Casimir bounds for Cr₈Ni₆ as a hexacapped hexagonal bipyramid

Sites 1…6 are Ni²⁺ (s = 1); sites 7…14 are Cr³⁺ (s = 3/2). H = Σ J Sᵢ·Sⱼ over 36 bonds (model values, cm⁻¹):
J = 20 on 7–13, 8–14, 9–13, 10–14, 11–13, 12–14
J = 16 on 1–7, 1–12, 2–7, 2–8, 3–8, 3–9, 4–9, 4–10, 5–10, 5–11, 6–11, 6–12
J = 8 on 1–13, 1–14, 2–13, 2–14, 3–13, 3–14, 4–13, 4–14, 5–13, 5–14, 6–13, 6–14
J = 4 on 1–2, 1–6, 2–3, 3–4, 4–5, 5–6
Bound E₀, the lowest of its 4.8×10⁷ energies, by splitting H into solvable pieces.

Bounds are rounded outwards (lower ones down, upper ones up). Gaps, the slack and its shares come from the printed numbers.

If H is a sum of pieces, E₀ is at least the sum of their lowest eigenvalues. S(A) sums the spins on the sites A, so S(A)² = Σ s(s+1) + 2Σ Sᵢ·Sⱼ. Two such spins of sizes a and b, coupled to c (written a ⊗ b → c), have S(A)·S(B) = [c(c+1) − a(a+1) − b(b+1)]/2. Images are under the 12 symmetries generated by (2 6)(3 5)(7 12)(8 11)(9 10)(13 14) and (1 2)(3 6)(4 5)(8 12)(9 11).

Minimizing each bond, E₀ ≥ −6×4×1×(1 + 1) − 12×16×1×(3/2 + 1) − 12×8×1×(3/2 + 1) − 6×20×(3/2)×(3/2 + 1) = −1218. That would need S₁₃·S(1…7,9,11) = −6×2.5 − 3×3.75 = −26.25, below its minimum −17.25.

A star is a site with some of its neighbours. A linear program shares the couplings among stars:
  6 S₁₃·S(1…7,9,11) ≥ −6×(3/2)×(21/2 + 1) = −103.5; likewise S₁₄·S(1…6,8,10,12)
  2 S₁·S(2,6,7,12,13,14) ≥ −2×1×(8 + 1) = −18 [6 images]
  14 S₇·S(1,2,13) ≥ −14×(3/2)×(7/2 + 1) = −94.5 [6 images]
Pairs in several pieces get their full J: 2×2 = 4 on 1–2; 14 + 2 = 16 on 1–7; 6 + 2 = 8 on 1–13; 14 + 6 = 20 on 7–13 (and pairs equivalent by symmetry). So E₀ ≥ −2×103.5 − 6×18 − 6×94.5 = −882. No weights do better: ⟨Sᵢ·Sⱼ⟩ = −1 on 1–2; −2 on 1–7; −1.5 on 1–13; −2.75 on 7–13 (and images) obeys all such inequalities at this energy. But it makes S(1,2,7,13)² = 11.5 + 2×(−1 − 2×2 − 2×1.5 − 2.75) = −10, below its minimum 0.

Adding triangles and tetrahedra:
  2 S(1,2,7,13)² ≥ 0 [6 images]
  8 S₇·S(1,2,13) ≥ −8×(3/2)×(7/2 + 1) = −54 [6 images]
  2 S(1,7,13)² ≥ 0 [12 images]
Pairs in several pieces get their full J: 8 + 2×4 = 16 on 1–7; 2×4 = 8 on 1–13; 8 + 3×4 = 20 on 7–13 (and pairs equivalent by symmetry). Subtract the squares' s(s+1) terms, 48×2 + 72×3.75 = 366. So E₀ ≥ −6×54 − 366 = −690. Bicliques such as S(13,14)·S(1…6) gain nothing.

S(A)², S(B)² and S(A)·S(B) commute, so mixed pieces are solvable too, bonded or not:
  −(20/157) S(1,2,8)·S(5,6,10) + (8/157) S(1,2,8)² + (8/157) S(5,6,10)² is least at 7/2 ⊗ 7/2 → 7: −(20/157)×(49/4) + (8/157)×(63/4) + (8/157)×(63/4) = 7/157 [6 images]
  (114/157) S₁₃·S(1,3,7,9,11) + (19/157) S(1,3,7,9,11)² is least at 3/2 ⊗ 9/2 → 3: (114/157)×(−33/4) + (19/157)×(99/4) = −1881/628 [12 images]
  (60/157) S₁₃·S(1,4,7,9,11) + (10/157) S(1,4,7,9,11)² is least at 3/2 ⊗ 9/2 → 3: (60/157)×(−33/4) + (10/157)×(99/4) = −495/314 [6 images]
  −(56/157) S(1,7)·S(5,6,11) + (22/157) S(1,7)² + (20/157) S(5,6,11)² is least at 5/2 ⊗ 7/2 → 6: −(56/157)×(35/4) + (22/157)×(35/4) + (20/157)×(63/4) = 35/314 [12 images]
  (2276/157) S₇·S(1,2,13) + (484/157) S(1,2,13)² is least at 3/2 ⊗ 7/2 → 2: (2276/157)×(−27/4) + (484/157)×(63/4) = −7740/157 [6 images]
  −(160/157) S₁·S(2,6) + (38/157) S(2,6)² is least at 1 ⊗ 2 → 3: −(160/157)×2 + (38/157)×6 = −92/157 [6 images]
  −(156/157) S₇·S₉ ≥ −(156/157)×(3/2)×(3/2) = −351/157; likewise S₇·S₁₁, S₈·S₁₀, S₈·S₁₂, S₉·S₁₁ and S₁₀·S₁₂
Pairs in several pieces get their full J: 968/157 + 2×40/157 + 2×16/157 − 20/157 − 2×56/157 − 2×160/157 = 4 on 1–2; 76/157 + 2×38/157 − 2×20/157 − 2×56/157 = 0 on 1–3; 2×20/157 − 2×20/157 = 0 on 1–4; 2276/157 + 44/157 + 2×40/157 + 2×38/157 + 20/157 + 16/157 = 16 on 1–7; 2×38/157 + 20/157 + 16/157 − 2×56/157 = 0 on 1–8; 2×38/157 + 20/157 − 2×20/157 − 56/157 = 0 on 1–9; 968/157 + 2×114/157 + 60/157 = 8 on 1–13; 6×38/157 + 3×20/157 − 20/157 − 2×56/157 − 156/157 = 0 on 7–9; 2276/157 + 6×114/157 + 3×60/157 = 20 on 7–13 (and pairs equivalent by symmetry). Subtract the squares' s(s+1) terms, (7776/157)×2 + (4368/157)×(15/4) = 31932/157. So E₀ ≥ 6×7/157 − 12×1881/628 − 6×495/314 + 12×35/314 − 6×7740/157 − 6×92/157 − 6×351/157 − 31932/157 = −87906/157.

Any state's mean energy bounds E₀ from above. A collinear state with 7…12 down frustrates 18 bonds and gives −6×45 − 12×24 + 6×4 + 12×12 = −390. In a coupled state Sᵢ acts as gᵢS(A) (projection theorem), with g = 1 at first. Joining A to B adds the energy K times the product S(A)·S(B), where K = Σ J gᵢgⱼ over the bonds between them:
  Align S(2,3,14) to 7/2: g = 2/7 for s = 1 and 3/7 for s = 3/2, inner bonds 4×1 + 2×8×1.5 = 28.
  Align S(5,6,13) to 7/2: g = 2/7 for s = 1 and 3/7 for s = 3/2, inner bonds 4×1 + 2×8×1.5 = 28.
  Align S(7,12) to 3: g = 1/2.
  Align S(9,10) to 3: g = 1/2.
  S₄ with S(9,10), 1 ⊗ 3 → 2: product (6 − 2 − 12)/2 = −4, K = 2×16×(1/2) = 16, energy −64; g scales by (2 − 4)/6 = −1/3 and 4/3.
  S(5,6,13) with S₁₁, 7/2 ⊗ 3/2 → 2: product (6 − 15.75 − 3.75)/2 = −6.75, K = 2×16×(2/7) + 20×(3/7) = 124/7, energy −837/7; g scales by (15.75 − 6.75)/6 = 3/2 and −1/2.
  S(2,3,14) with S₈, 7/2 ⊗ 3/2 → 2: product (6 − 15.75 − 3.75)/2 = −6.75, K = 2×16×(2/7) + 20×(3/7) = 124/7, energy −837/7; g scales by (15.75 − 6.75)/6 = 3/2 and −1/2.
  S(2,3,8,14) with S(5,6,11,13), 2 ⊗ 2 → 4: product (20 − 6 − 6)/2 = 4, K = 4×8×(3/7)×(9/14) = 432/49, energy 1728/49; g scales by 1/2 and 1/2.
  S(2,3,5,6,8,11,13,14) with S(4,9,10), 4 ⊗ 2 → 2: product (6 − 20 − 6)/2 = −10, K = 2×4×(−1/3)×(3/14) + 2×16×(3/14)×(2/3) + 2×8×(−1/3)×(9/28) + 2×20×(9/28)×(2/3) = 76/7, energy −760/7; g scales by (20 − 10)/6 = 5/3 and −2/3.
  S₁ with S(2…6,8,9,10,11,13,14), 1 ⊗ 2 → 3: product (12 − 2 − 6)/2 = 2, K = 2×4×(5/14) + 2×8×(15/28) = 80/7, energy 160/7; g scales by (2 + 2)/12 = 1/3 and 2/3.
  S(1…6,8,9,10,11,13,14) with S(7,12), 3 ⊗ 3 → 0: product (0 − 12 − 12)/2 = −12, K = 2×16×(1/3)×(1/2) + 2×16×(5/21)×(1/2) + 2×20×(5/14)×(1/2) = 114/7, energy −1368/7.
So E₀ ≤ 2×28 − 64 − 2×837/7 + 1728/49 − 760/7 + 160/7 − 1368/7 = −24158/49, with S = 0.

method | certified E₀ | relative gap to −535.11
36 bonds | ≥ −1218.00 | 128%
+ 1370 stars | ≥ −882.00 | 65%
+ 36 triangles and tetrahedra | ≥ −690.00 | 29%
+ 129 bicliques | ≥ −690.00 | 29%
54 pieces as above | ≥ −559.92 | 4.6%
best mixed pieces found on pairs, ≤ 6 connected sites, stars or bicliques (0.2 s) | ≥ −559.00 | 4.5%
SDP, ⟨O†O⟩ ≥ 0 for O linear in the spins (13 moments, <0.1 s) | ≥ −668.11 | 25%
SDP, O quadratic (412 moments, 0.7 s) | ≥ −544.11 | 1.7%
collinear | ≤ −390.00 | 27%
coupled | ≤ −493.02 | 7.9%
matrix-product state (80 multiplets kept, S = 0, 3 s) | ≤ −535.11 | 0

Uncertified ⟨Sᵢ·Sⱼ⟩, averaged over images, in the matrix-product state (coupled state in brackets): 0.84 (0.81) on 1–2, −1.82 (−1.79) on 1–7, 1.07 (1.22) on 1–13, −2.56 (−2.39) on 7–13. The last split's slack, −535.11 + 559.92 = 24.81, divides among its pieces by how far their means in that state (from unrounded correlations) exceed their minima:
piece | mean | minimum | share with images
(2276/157) S₇·S(1,2,13) + (484/157) S(1,2,13)² | −47.81 | −7740/157 | 36%
−(56/157) S(1,7)·S(5,6,11) + (22/157) S(1,7)² + (20/157) S(5,6,11)² | 0.53 | 35/314 | 20%
(114/157) S₁₃·S(1,3,7,9,11) + (19/157) S(1,3,7,9,11)² | −2.644 | −1881/628 | 17%
−(156/157) S₇·S₉ | −1.73 | −351/157 | 12%
−(20/157) S(1,2,8)·S(5,6,10) + (8/157) S(1,2,8)² + (8/157) S(5,6,10)² | 0.29 | 7/157 | 6%
(60/157) S₁₃·S(1,4,7,9,11) + (10/157) S(1,4,7,9,11)² | −1.39 | −495/314 | 5%
−(160/157) S₁·S(2,6) + (38/157) S(2,6)² | −0.42 | −92/157 | 4%